Bosons with three-body repulsion on the four-dimensional hypercubic lattice at filling 1

Each site of the infinite four-dimensional hypercubic lattice holds any number of bosons, n = b†b. A site has 8 neighbours.
H = −Σ_⟨ij⟩ K_ij + Σ u_i, with K_ij = b_i†b_j + h.c. and u = (10/3)n(n − 1)(n − 2).
Bound e, the lowest energy per site at mean density ⟨n⟩ = 1.

Bounds and percentage ranges are rounded outwards (lower ends down, upper ends up). Gaps and other percentages come from the printed numbers.

Anderson's bound writes H as a sum of overlapping cluster Hamiltonians h, each at least its lowest level. A chemical potential handles the density: replacing u by v = u + 5n shifts e by 5. Each h conserves N = Σ n, so small N can be diagonalized (levels at or near the minimum are rounded down, to certified floors). For the tail of large N, h is bounded by a sum of one-site floors, since ±K_ij ≤ n_i + n_j.
A bond has h = −K₁₂ + (1/8)(v₁ + v₂). On |1, 1⟩, |2, 0⟩ (symmetrized) it is [5/4, −2; −2, 5/4]. For N = 0…4 the lowest levels are 0, −0.375, −0.7501, −0.714, −0.041. For whole n the floor is (5/12)n³ − 1.25n² + (11/24)n ≥ 2n − 4.75 on each end, so h ≥ 2N − 9.5, which is at least 0.5 from N = 5 on. So e ≥ −5 + 4 × (−0.7501) ≥ −8.001.

For the star of bonds around a site, let h be 0.54u + 2.54n at the centre, plus the mean of 0.46u + 2.6n − 4K over its 8 neighbours. For N = 0…12 the lowest levels are 0, −0.364, −0.728, −1.053, −1.329, −1.555, −1.729, −1.853, −1.927, −1.9508, −1.921, −1.835, −1.689, and none is below −1.477 from there to N = 21. For whole n the floor is 1.8n³ − 5.4n² + 2.14n ≥ n − 4.92 on the centre and (23/120)n³ − 0.575n² + (5/24)n ≥ n − 2.375 on each of 8 tips, so h ≥ N − 23.92, which is at least −1.92 from N = 22 on. The stars add up to H with u replaced by u + 5.14n, so e ≥ −5.14 − 1.9508 ≥ −7.091.

Trial states bound e from above. The best Gutzwiller product of one-site states that was found has probabilities P(0), P(1), … ≈ 0.291, 0.443, 0.241, 0.025, <0.001, … with |⟨b⟩| = 0.96. From its unrounded amplitudes, on-site energy 0.535 and hopping −7.394 give e ≤ −6.859. Products of clusters of 2 sites, holding 1/8 of the bonds, give −6.865. Those of 4 sites, holding 1/4 of the bonds, give −6.871.

In the table, a cluster's bonds first have equal weights within a class, each with its share of its ends. Then each u, n and bond gets its own weight. The chemical potential is optimized for every entry. Sectors up to the listed N are certified one by one, on symmetric states, which hold the lowest level by Perron–Frobenius. Gaps from the reweighted bounds to −6.871 are relative to T = 7.40, the size of the hopping energy in the cluster product.
clusters | sites | N ≤ | states in the largest sector | e ≥ (equal) | e ≥ (reweighted) | gap | seconds
bonds | 2 | 24 | 13 | −8.001 | −8.001 | 15% | 0.07
4-rings | 4 | 10 | 47 | −7.410 | −7.410 | 7.3% | 0.06
stars | 9 | 22 | 3262 | −7.092 | −7.091 | 3.0% | 2

For the stars, leaving the weights of n or of u unoptimized gives −7.091 or −7.092. With all weights free, also making equivalent sites agree on every P(n) up to n = 4 adds nothing visible. At the reweighted optimum (−7.091) the 9-site cluster has N = 9, and P(n) ≈ 0.284, 0.453, 0.242, 0.021, <0.001, … on a site of degree 8, against 0.291, 0.444, 0.241, 0.024, <0.001, … in the cluster product. Thus −7.091 ≤ e ≤ −6.871, and the Gutzwiller bound is too high by 0.16% to 3.2% of T.

With the hopping scaled by s, using reweighted stars:
s | e ≥ | Gutzwiller e ≤ | its largest |⟨b⟩|
1/4 | −1.636 | −1.553 | 0.90
1/2 | −3.395 | −3.249 | 0.93
3/4 | −5.222 | −5.029 | 0.95
5/4 | −8.987 | −8.722 | 0.97
3/2 | −10.901 | −10.608 | 0.97
2 | −14.766 | −14.424 | 0.98
As e is concave in s, the true hopping energy at s = 1 is at least (−14.766 + 6.871)/1 = −7.895 and at most (−6.871 + 1.636)/0.75 = −6.98.